Nine quantum particles joined as a ring of nine: bounds from springs

Nine distinguishable particles of mass 1, except that number 9 has mass 4, move in the three-dimensional continuum at zero total momentum. They are bonded along 12, 19, 23, 34, 45, 56, 67, 78, 89, and H = Σpᵢ²/2mᵢ + Σ_bonds v(r), with ħ = 1. Bound the ground-state energy E for v = −1/r and v = r³.

Bounds are rounded outwards (lower ones down, upper ones up), and the constants in their formulas in the safe direction. Percentages come from the printed numbers.

If the kinetic energy is at least Σap², with each p conjugate to its bond, then E is at least the sum of the lowest levels e(a) of ap² + v. The naive split divides each particle's 1/2m equally among its bonds. Any springs kr²/2 on the bonds give a split that wastes nothing: if their ground state has ⟨r²⟩ = (3/2)D on a bond, then a = kD²/2 and p = Σₗ⟨rₗ·r⟩pₗ/⟨r²⟩ (optimized Hall–Post). In the tables D, a and e are rounded down in turn, and sums count each bond of a row. For k = 1 the normal modes' z = ω² solve (z − 3)(z³ − 6z² + 9z − 3)(2z⁴ − 15z³ + 36z² − 30z + 6) = 0, and are 0.288, 0.468, 1.19, 1.65, 2.46, 3, 3.56, 3.88, so Σω = ΣD ≈ 10.75.
bonds | naive a | D | a
12, 78 | 1/4 + 1/4 = 1/2 | 1.245542 | 0.775687
19, 89 | 1/4 + 1/16 = 5/16 | 0.984324 | 0.484446
23, 67 | 1/4 + 1/4 = 1/2 | 1.257312 | 0.790416
34, 56 | 1/4 + 1/4 = 1/2 | 1.259760 | 0.793497
45 | 1/4 + 1/4 = 1/2 | 1.260284 | 0.794157

For v = −1/r, scaling gives e(a) = −0.25/a. The best springs obey k ∝ 1/D^(3/2), solved by iteration (0.09 s) and rounded.
bond | naive e | e at k = 1 | tuned k | D | a | e
12 (×2) | −0.5000 | −0.3223 | 0.42 | 1.8610 | 0.7272 | −0.3438
19 (×2) | −0.8000 | −0.5161 | 1 | 1.0415 | 0.5423 | −0.4610
23 (×2) | −0.5000 | −0.3163 | 0.35 | 2.0942 | 0.7674 | −0.3258
34 (×2) | −0.5000 | −0.3151 | 0.34 | 2.1456 | 0.7826 | −0.3195
45 | −0.5000 | −0.3148 | 0.33 | 2.1749 | 0.7804 | −0.3204
Summing over bonds gives E ≥ −5.1000 (naive), −3.2544 (k = 1) and −3.2206 (tuned k). Parabolas α + 0.0685 kr²/2 that touch v lie above it, so envelope theory gives Σα + (3/2)Σω ≤ −4.2926 + 10.9337 × √0.0685, and E ≤ −1.4309. A Gaussian with variances sD has ⟨H⟩ ≤ 2.7335/s − 5.4665/√s, so E ≤ −2.7330 at s = 1. Write it as exp(−ρ²/4s). Any function of this hyperradius ρ sees at most −0.45559∇² − 25.933/ρ in 24 dimensions, the operator that reproduces those terms, so E ≤ −2.7904.
Thus −3.2206 ≤ E ≤ −2.7904. Relative to the best upper bound, the three splits fall short by 83%, 17% and 15%, and the envelope misses by 49%. Tuning the springs closes 7% of the gap left at k = 1.

For v = r³, scaling gives e(a) ≥ 3.45056 a^(3/5). The best springs obey k ∝ √D, solved by iteration (0.1 s) and rounded.
bond | naive e | e at k = 1 | tuned k | D | a | e
12 (×2) | 2.276 | 2.96279 | 1 | 1.251400 | 0.783000 | 2.97952
19 (×2) | 1.717 | 2.23376 | 0.9 | 1.028710 | 0.476209 | 2.21089
23 (×2) | 2.276 | 2.99642 | 1 | 1.258594 | 0.792029 | 3.00008
34 (×2) | 2.276 | 3.00342 | 1 | 1.260490 | 0.794417 | 3.00551
45 | 2.276 | 3.00492 | 1 | 1.260915 | 0.794953 | 3.00673
Summing over bonds gives E ≥ 19.366 (naive), 25.39770 (k = 1) and 25.39873 (tuned k). Parabolas α + 3.11 kr²/2 that touch v lie below it, so envelope theory gives Σα + (3/2)Σω ≥ −4.712 + 15.980 × √3.11, and E ≥ 23.469. A Gaussian with variances sD has ⟨H⟩ ≤ 3.9951/s + 76.321 s^(3/2), so E ≤ 25.484 at s = 0.261. Functions of its hyperradius see at most −0.66585∇² + 0.62969 ρ³ in 24 dimensions, so E ≤ 25.468.
Thus 25.39873 ≤ E ≤ 25.468. Relative to the best upper bound, the three splits fall short by 24%, 0.28% and 0.27%, and the envelope misses by 7.8%. Tuning the springs closes 1% of the gap left at k = 1.